Branching on symmetry in a 2-RDM bound: 8 electrons in 6 orbitals of hydrazoic acid with its N2–N3 bond stretched to 2.55 Å

Hydrazoic acid (HN₃, SMILES N=[N+]=[N-], with its heavy atoms numbered from the left), with its N2–N3 bond stretched from 1.12 to 2.55 Å. It lies in the xy plane. Bond lengths in Å: N1–N2 1.19. We keep 8 electrons in 6 atom-centred combinations of RHF/def2-SVP orbitals, and freeze the other 14. They are 1 = sp(N2), 2 = s(N3), 3 = pz(N3), 4 = pz(N1), 5 = pz(N2), 6 = p(N3).

H = Σ h_pq E_pq + ½ Σ (pq|rs)(E_pq E_rs − δ_qr E_ps), where E_pq = a_p†a_q + b_p†b_q, and a and b annihilate up and down electrons. Our bounds are for this finite model, defined by these rounded integrals, with h_pq = h_qp, (pq|rs) = (qp|rs) = (rs|pq) and all others zero. All energies are in millihartree.
h11 = −3365, h22 = −3533, h33 = −3034, h44 = −2224, h55 = −2982, h66 = −3136, h12 = −9, h16 = 13, h26 = 121, h34 = −1, h35 = 2, h45 = −142
(11|11) = 780, (11|22) = 234, (11|33) = 230, (11|44) = 325, (11|55) = 671, (11|66) = 245, (22|22) = 677, (22|33) = 654, (22|44) = 140, (22|55) = 202, (22|66) = 678, (33|33) = 681, (33|44) = 140, (33|55) = 200, (33|66) = 635, (44|44) = 733, (44|55) = 388, (44|66) = 143, (55|55) = 745, (55|66) = 209, (66|66) = 734
(12|12) = 1, (14|14) = 3, (15|15) = 106, (16|16) = 1, (23|23) = 135, (26|26) = 138, (36|36) = 36, (45|45) = 7
(11|12) = −8, (11|16) = 3, (11|26) = −39, (11|35) = −3, (11|45) = −20, (22|16) = 11, (22|34) = 1, (22|35) = −2, (22|45) = −2, (33|12) = −1, (33|16) = 10, (33|26) = −2, (33|34) = 2, (33|35) = −2, (33|45) = −2, (44|12) = −4, (44|26) = −14, (44|34) = 1, (44|35) = −2, (44|45) = −11, (55|12) = −8, (55|16) = 3, (55|26) = −28, (55|35) = −5, (55|45) = −10, (66|12) = 1, (66|16) = 12, (66|26) = −4, (66|34) = 1, (66|35) = −1, (66|45) = −3
(12|26) = 3, (13|23) = −1, (13|36) = 1, (14|15) = −11, (14|23) = −1, (15|23) = 5, (15|25) = −2, (15|36) = −2, (16|26) = 3, (23|25) = −1, (23|36) = −1, (23|56) = −1, (26|35) = −1, (26|45) = 1

We want a narrow window on the energy E of the lowest singlet. Does symmetry help more than further positivity conditions? The variational 2-RDM (two-electron reduced density matrix) lower bound, or bootstrap, is a semidefinite program. Its unknowns are the one- and two-body moments (expectation values), and it minimizes ⟨H⟩ under conditions that the true state meets. The moments that it finds, the minimizer, need not be those of any state. They can be taken real, and averaged over spin rotations and the changes of orbitals' signs that leave H unchanged. We start with the sum rules ⟨N⟩ = 8, ⟨E_pq N⟩ = 8⟨E_pq⟩ and ⟨S²⟩ = 0, and with ⟨O†O⟩ ≥ 0 for every O that removes two electrons (the P condition), adds two (Q) or moves one (G). Our plan from the start is to branch on a symmetry. In the first step we compare that with some cheap conditions, and then we set a target for the gap. At each later step we try further conditions, going on to larger ones, up to a limit, if none gains much. We shortlist them by their results, and from that list keep the cheapest that meets the target, or else the cheapest that gains at least two thirds as much as the best.

For orbital 1, say, α1 = a1†a1, β1 = b1†b1, α1′ = 1 − α1, n1 = E11, m1 = 2 − n1, q1 = n1 − 1, S1 is its spin, and s1 projects on single occupation. A configuration lists the number of electrons in each orbital. The upper bound comes from a trial state, here the lowest singlet eigenvector, at −15376.409. Its main configurations, with their weights rounded down, are 222110 54.3%, 222200 15.2%, 220112 13.9%, 222020 8.3%, 220202 4.1%, 220022 2.0%. Numbers are computed in floating point unless they are called proved. Proved bounds are rounded outwards. Unproved energies and gains can be off by 1 in their last digit, as we round them so that they add up. Working uses the printed numbers, an expectation value given without working uses the unrounded moments, and a 0 may be a small number rounded.

Step 1. P, Q and G give −15377.351, which leaves a gap of 0.942. We show a few of the moments, rounded, in units of 10⁻⁴. We mostly pick ones that differ a lot from the trial state's, or that a test below depends on.
moment | meaning | trial state | minimizer
s3 | pz(N3) singly occupied | 21 | 87
s6 | p(N3) singly occupied | 115 | 315
m2q6 | holes in s(N3) times excess electrons in p(N3) | 68 | 70
S3·S6 | spin correlation of pz(N3) and p(N3) | 0 | −66
S5·S6 | spin correlation of pz(N2) and p(N3) | −7 | −45
E61 | an electron from sp(N2) to p(N3) | −1325 | −1379
E51² | a pair from sp(N2) to pz(N2) | −432 | −468
Against the trial state, the minimizer changes the terms of H that move no electrons by −0.52. Among the others, it saves most on moving an electron from sp(N2) to p(N3) (−0.58), then a pair from sp(N2) to pz(N2) (−0.38), then an electron from pz(N3) to pz(N2) (−0.18).

To find the numbered tests, we scan thousands of simple inequalities at the minimizer, and pick a few that it breaks, favouring short ones with a large estimated gain.

(1) X = β3 + α6 + β6 − α2′ − 1 takes integer values, so X(X − 1) ≥ 0.
⟨½X(X − 1)⟩ = ⟨1 + 2 α2′ − β3 − α6 − β6 − α2′β3 − α2′α6 − α2′β6 + β3α6 + β3β6 + α6β6⟩ = 10000 + 2(36) − 7929 − 2152 − 2152 − 35 − 36 − 35 + 147 + 103 + 1994 = −23, which is impossible. The trial state gives 9.3.

Erdahl's T1 condition is ⟨O†O + OO†⟩ ≥ 0 for any sum O of products of three annihilators. The three-body terms cancel. T2 is like T1, but for products of a creator followed by two annihilators. Braces limit O to some orbitals. Three sets in braces give the orbitals for each of O's three factors. Doublet or quartet limits O to that spin. We can ask that a few orbitals have a positive reduced density matrix, with only the electron numbers and spins that the other orbitals can complete. Its higher moments are new unknowns, shared with any other condition on those orbitals.
A condition's cost is its number of Lagrange multipliers: one for an equation or inequality, and r(r + 1)/2 for each spin block with r rows, which makes 2034 for P, Q and G. Its least eigenvalue is that of its matrix at the current minimizer, in the moments' units, with a row for each distinct product of operators. Its gain is the rise in the bound when we add it and solve again. A density matrix has a row for each allowed state. Higher moments are chosen to make the least eigenvalue as large as possible, even where kept conditions share them.
To search for good orbitals for a type of condition, we estimate the gains of many choices, solve with up to three of the most promising, and list the best. Other candidates may just take the orbitals of a numbered test. In all we solve with 12 conditions, and list 6.
condition | cost | least eigenvalue | gain
(1) for every choice of orbitals | 60 | – | 0.049
density matrix of {2,3,6} | 91 | −3.1 | 0.100
T1 on {1,5}{1,4,6}{4,5,6} | 181 | −12 | 0.239
quartet T2 on {1,4,5,6} | 300 | −26 | 0.160
T2 on {3,6}†{4,6}{1,3,5} | 378 | −35 | 0.083
density matrix of {1,4,5,6} | 507 | −2.0 | 0.612

Now consider symmetry. Every term of H changes the number of electrons in {1,2,6} by an even amount, so an eigenstate can be taken to have a definite parity there, which is that of the number of singly occupied orbitals.
{1,2,6} is even in the trial state, which requires four inequalities. The minimizer does worst on s1 + s2 − s6 ≥ 0, with ⟨s1 + s2 − s6⟩ = 136 + 1 − 315 = −178, which shows that it mixes in the other parity.

We can add the density matrix of such a set with both parities, or branch: solve once with only its even states and once with only its odd ones, and take the lower of the two bounds.
orbitals | both parities | even | odd | gain
{1,2,6} | −15377.304 | −15377.149 | −15372.780 | 0.202
As planned, we branch on {1,2,6}, which gains less than the best of the conditions above, even though we put a low cap on their cost. The density matrix with both parities already gives 0.047 of that gain. Adding all of T1 instead would gain 0.411 at a cost of 2695. The odd branch is already above the trial state, so only the even one needs more work, and its gap is 0.740. We set a target of 0.15. From now on, a density matrix keeps only the states that can occur in that branch.

Step 2.
moment | meaning | trial state | minimizer
s3 | pz(N3) singly occupied | 21 | 58
m1q6 | holes in sp(N2) times excess electrons in p(N3) | −26 | 52
S2·S3 | spin correlation of s(N3) and pz(N3) | 0 | 1
E61 | an electron from sp(N2) to p(N3) | −1325 | −1381
E54m4 | an electron from pz(N1) to pz(N2), times holes in pz(N1) | 3846 | 3823

The negative eigenvalues of the whole T1 matrix, over spin orbitals, add up to −286 in those units, with most weight on products of the orbitals 366 (17%), 336 (12%), 155 (9%) and 355 (8%). Those of T2 add up to −1908, led by 6†45 (8%), 3†16 (4%), 5†46 (4%) and 4†56 (4%).

(2) The spin of pz(N3) can couple to s(N3) only while that holds one electron, and S2·S3 is −¾ in a singlet and ¼ in a triplet. So S2·S3 ≤ ¼ s2.
⟨¼ s2 − S2·S3⟩ = ¼(0.8) − 0.9 = −0.7, which is impossible. The trial state gives 0.37. Mixing in 0.7/1.07 ≈ 65% of the trial state would repair it, so alone it can close at most that much of the gap.

(3) This tests the amplitude for moving two electrons from sp(N2) to pz(N1) and pz(N2) with the T1 operators u = a4b4a5, v = a4a5b5 and w = a1b1a4, writing (u,v) for ⟨u†v + vu†⟩.
(u,u) = ⟨α4β4α5 + α4′β4′α5′⟩ = ⟨1 − α4 − β4 − α5 + α4β4 + α4α5 + β4α5⟩ = 10000 − 5469 − 5469 − 4578 + 1995 + 47 + 3502 = 28
(v,v) = ⟨α4α5β5 + α4′α5′β5′⟩ = ⟨1 − α4 − α5 − β5 + α4α5 + α4β5 + α5β5⟩ = 10000 − 5469 − 4578 − 4578 + 47 + 3502 + 1110 = 34
(w,w) = ⟨α1β1α4 + α1′β1′α4′⟩ = ⟨α4 + α1′β1′ − α1′α4 − β1′α4⟩ = 5469 + 28 − 61 − 53 = 5383
(u,v) = ⟨b5†b4 − b5†b4α4 − b5†b4α5⟩ = 4521 − 2610 − 1925 = −14
(u,w) = ⟨−a5†b4†b1a1⟩ = −307
(v,w) = ⟨a5†b5†b1a1⟩ = −231
For O = 12u + 9v + w, (O,O) = 144(28) + 81(34) + 5383 + 216(−14) + 24(−307) + 18(−231) = −2381, which is impossible. The trial state gives 87.

A triangle inequality says that the probabilities of an occupation pattern on three spin orbitals and of its opposite have a nonnegative sum.
We solve with 15 conditions, and list 10.
condition | cost | least eigenvalue | gain
(2) alone | 1 | – | 0.008
density matrix of {2,3} | 15 | −0.34 | 0.008
T1 on {1,4,5} | 37 | −9.6 | 0.147
doublet T1 on {4}{1,5,6}{1,4,5,6} | 78 | −9.7 | 0.162
density matrix of {1,4,5} | 80 | −1.1 | 0.155
T2 on {1,6}†{1,3}{3,6} | 126 | −6.0 | 0.008
quartet T1 | 210 | 1.4 | 0.000
quartet T2 on {1,4,5,6} | 300 | −41 | 0.087
density matrix of {1,4,5,6} | 364 | −3.6 | 0.482
all triangle inequalities | 440 | −0.17 | 0.001
We keep the density matrix of {1,4,5,6}, and the gap falls to 0.258.

Step 3.
moment | meaning | trial state | minimizer
q3 | excess electrons in pz(N3) | 5947 | 5914
q6 | excess electrons in p(N3) | −5784 | −5747
E61 | an electron from sp(N2) to p(N3) | −1325 | −1339
E53m3 | an electron from pz(N3) to pz(N2), times holes in pz(N3) | 22 | 41
E43E54 | electrons from pz(N3) to pz(N1) and from pz(N1) to pz(N2) | −635 | −697

The negative eigenvalues of T1 add up to −56, led by 456 (15%), 356 (11%), 445 (10%) and 346 (10%). Those of T2 add up to −855, led by 3†36 (5%), 6†36 (5%), 3†34 (4%) and 3†45 (3%).

(4) This tests the amplitude for moving an electron from pz(N3) to pz(N2) with the T2 operators u = b3†a3a4, v = b5†a4a5 and w = b3†a4a5.
(u,u) = ⟨α3β3′α4 + α3′β3α4′⟩ = ⟨β3 − α3β3 + α3α4 − β3α4⟩ = 7957 − 7945 + 4324 − 4332 = 4
(v,v) = ⟨α4α5β5′ + α4′α5′β5⟩ = ⟨β5 + α4α5 − α4β5 − α5β5⟩ = 4574 + 37 − 3498 − 1108 = 5
(w,w) = ⟨β3′α4α5 + β3α4′α5′⟩ = ⟨β3 − β3α4 − β3α5 + α4α5⟩ = 7957 − 4332 − 3658 + 37 = 4
(u,v) = ⟨a3†b5†b3a5⟩ = 5
(u,w) = ⟨a5†a3β3 − a5†a3α4⟩ = 216 − 222 = −6
(v,w) = ⟨b5†b3 − b5†b3α4 − b5†b3α5⟩ = 236 − 95 − 140 = 1
For O = 2u − 2v + w, (O,O) = 4(4) + 4(5) + 4 − 8(5) + 4(−6) − 4(1) = −28, which is impossible. The trial state gives 7.9. So alone it can close at most 28/35.9 ≈ 78% of the gap.

We solve with 10 conditions, and list 6.
condition | cost | least eigenvalue | gain
(4) alone | 1 | – | 0.007
doublet T1 on {4}{1,5,6}{1,4,5,6} | 78 | 0.52 | 0.000
doublet T1 on {1,6}{4,5}{3,4,5} | 136 | −4.7 | 0.003
density matrix of {3,4,5,6} | 159 | −2.2 | 0.123
quartet T1 | 210 | 0.07 | 0.000
T2 on {3,4,5} | 423 | −11 | 0.018
The last addition has cut the gain of doublet T1 on {4}{1,5,6}{1,4,5,6} from 0.162 to 0.000. We keep the density matrix of {3,4,5,6}, and the gap falls to 0.135.

T2′ extends T2 by letting each of its two squares add its own single annihilators, on any of the same orbitals, to O.
That meets the target. Without branching, the same additions and the density matrix of {1,2,6} with both parities would leave 0.162. For comparison, the even branch would leave 0.486 with all of T1 at a cost of 2695, or 0.048 with all of T2′ at a cost of 30201.

For the conditions that we kept, the Lagrange multipliers write H as a constant plus terms with nonnegative expectation values (a sum-of-squares certificate, too long to print). Rounding them and the trial state, checking in exact arithmetic and rounding the result outwards proves that the odd branch is at least −15372.780, and that −15376.545 ≤ E ≤ −15376.408.
Evaluating the certificate in the trial state shows where the remaining gap is, rounded so as to add up: 0.026 in Q, 0.084 in G, 0.006 in the density matrix of {1,2,6}, 0.013 in the density matrix of {1,4,5,6} and 0.006 in the density matrix of {3,4,5,6}. The other condition has under 0.001.